Testing eight moments of two boson modes

The a are boson annihilation operators. Does any state have these means?
  (a) ⟨a₁⟩ = −0.05, ⟨a₂⟩ = −0.5, ⟨a₁a₂⟩ = 0.4, ⟨a₁†a₁⟩ = 0.45, ⟨a₂†a₂⟩ = 0.7, ⟨a₂†a₂²⟩ = 0, ⟨a₂†a₁a₂⟩ = −0.55, ⟨a₂†²a₂²⟩ = 0.5
  (b) ⟨a₁⟩ = −0.2, ⟨a₂⟩ = 0.1, ⟨a₁a₂⟩ = 0, ⟨a₁†a₁⟩ = 0.8, ⟨a₂†a₂⟩ = 0.5, ⟨a₂†a₂²⟩ = 0.2, ⟨a₂†a₁a₂⟩ = 0, ⟨a₂†²a₂²⟩ = 0.4
  (c) ⟨a₁⟩ = 0.8, ⟨a₂⟩ = 0, ⟨a₁a₂⟩ = 0.05, ⟨a₁†a₁⟩ = 1, ⟨a₂†a₂⟩ = 0.2, ⟨a₂†a₂²⟩ = 0.2, ⟨a₂†a₁a₂⟩ = −0.05, ⟨a₂†²a₂²⟩ = 0
  (d) ⟨a₁⟩ = 0.3, ⟨a₂⟩ = 0.5, ⟨a₁a₂⟩ = 0.25, ⟨a₁†a₁⟩ = 0.1, ⟨a₂†a₂⟩ = 0.7, ⟨a₂†a₂²⟩ = 0, ⟨a₂†a₁a₂⟩ = 0.15, ⟨a₂†²a₂²⟩ = 0

(a) For A = x₁ + x₂·a₁† + x₃·a₂ + x₄·a₂†a₂ with real x, every state has ⟨A†A⟩ = xᵀMx ≥ 0. Here Mᵢⱼ is the real part of ⟨Oᵢ†Oⱼ⟩, for the operators O in A. The given means are real, so the adjoint of each operator has the same mean:
  M₁₁ = 1; M₁₂ = ⟨a₁⟩; M₁₃ = ⟨a₂⟩; M₁₄ = ⟨a₂†a₂⟩
  M₂₂ = 1 + ⟨a₁†a₁⟩; M₂₃ = ⟨a₁a₂⟩; M₂₄ = ⟨a₂†a₁a₂⟩
  M₃₃ = ⟨a₂†a₂⟩; M₃₄ = ⟨a₂†a₂²⟩
  M₄₄ = ⟨a₂†a₂⟩ + ⟨a₂†²a₂²⟩
With the given numbers, M = [[1, −0.05, −0.5, 0.7], [−0.05, 1.45, 0.4, −0.55], [−0.5, 0.4, 0.7, 0], [0.7, −0.55, 0, 1.2]]. No principal 2 × 2 minor is negative. Completing squares,
  20xᵀMx = (2/7)(−5x₁ + 4x₂ + 7x₃)² + (1/24)(14x₁ − 11x₂ + 24x₄)² + (1/33096)(394x₁ + 935x₂)² − (2769/394)x₂².

The squared forms are independent, so a negative coefficient makes xᵀMx negative for some x, and no state has these means. For example, A = 2 − a₁† + 2a₂ − 2a₂†a₂ demands 5 − 4⟨a₁⟩ + 8⟨a₂⟩ − 4⟨a₁a₂⟩ + ⟨a₁†a₁⟩ + 4⟨a₂†a₁a₂⟩ − 8⟨a₂†a₂²⟩ + 4⟨a₂†²a₂²⟩ ≥ 0, but 5 − 4·(−0.05) + 8·(−0.5) − 4·0.4 + 0.45 + 4·(−0.55) + 4·0.5 = −0.15.

(b) With the given numbers, M = [[1, −0.2, 0.1, 0.5], [−0.2, 1.8, 0, 0], [0.1, 0, 0.5, 0.2], [0.5, 0, 0.2, 0.9]]. Completing squares,
  10xᵀMx = (2/9)(−x₁ + 9x₂)² + (1/5)(x₁ + 5x₃ + 2x₄)² + (1/205)(23x₁ + 41x₄)² + (2582/369)x₁².

No square has a negative coefficient, which proves nothing by itself. But the means are those of (−1 − 2a₁† + a₂† + a₁†² + a₂†²)|0⟩, of squared norm 10.

(c) With the given numbers, M = [[1, 0.8, 0, 0.2], [0.8, 2, 0.05, −0.05], [0, 0.05, 0.2, 0.2], [0.2, −0.05, 0.2, 0.2]]. Completing squares,
  20xᵀMx = (1/4)(x₂ + 4x₃ + 4x₄)² + (4/5)(5x₁ + 4x₂ + x₄)² + (1/10780)(539x₂ − 104x₄)² − (972/539)x₄².

No state has these means: A = 1 − a₁† + 3a₂ − 3a₂†a₂ demands 2 − 2⟨a₁⟩ + 6⟨a₂⟩ − 6⟨a₁a₂⟩ + ⟨a₁†a₁⟩ + 12⟨a₂†a₂⟩ + 6⟨a₂†a₁a₂⟩ − 18⟨a₂†a₂²⟩ + 9⟨a₂†²a₂²⟩ ≥ 0, but 2 − 2·0.8 − 6·0.05 + 1 + 12·0.2 + 6·(−0.05) − 18·0.2 = −0.4.

(d) With the given numbers, M = [[1, 0.3, 0.5, 0.7], [0.3, 1.1, 0.25, 0.15], [0.5, 0.25, 0.7, 0], [0.7, 0.15, 0, 0.7]]. Completing squares,
  20xᵀMx = (1/14)(10x₁ + 5x₂ + 14x₃)² + (1/14)(14x₁ + 3x₂ + 14x₄)² + (1/959)(−4x₁ + 137x₂)² − (1112/959)x₁².

No state has these means: A = 2 − a₂ − 2a₂†a₂ demands 4 − 4⟨a₂⟩ − 3⟨a₂†a₂⟩ + 4⟨a₂†a₂²⟩ + 4⟨a₂†²a₂²⟩ ≥ 0, but 4 − 4·0.5 − 3·0.7 = −0.1.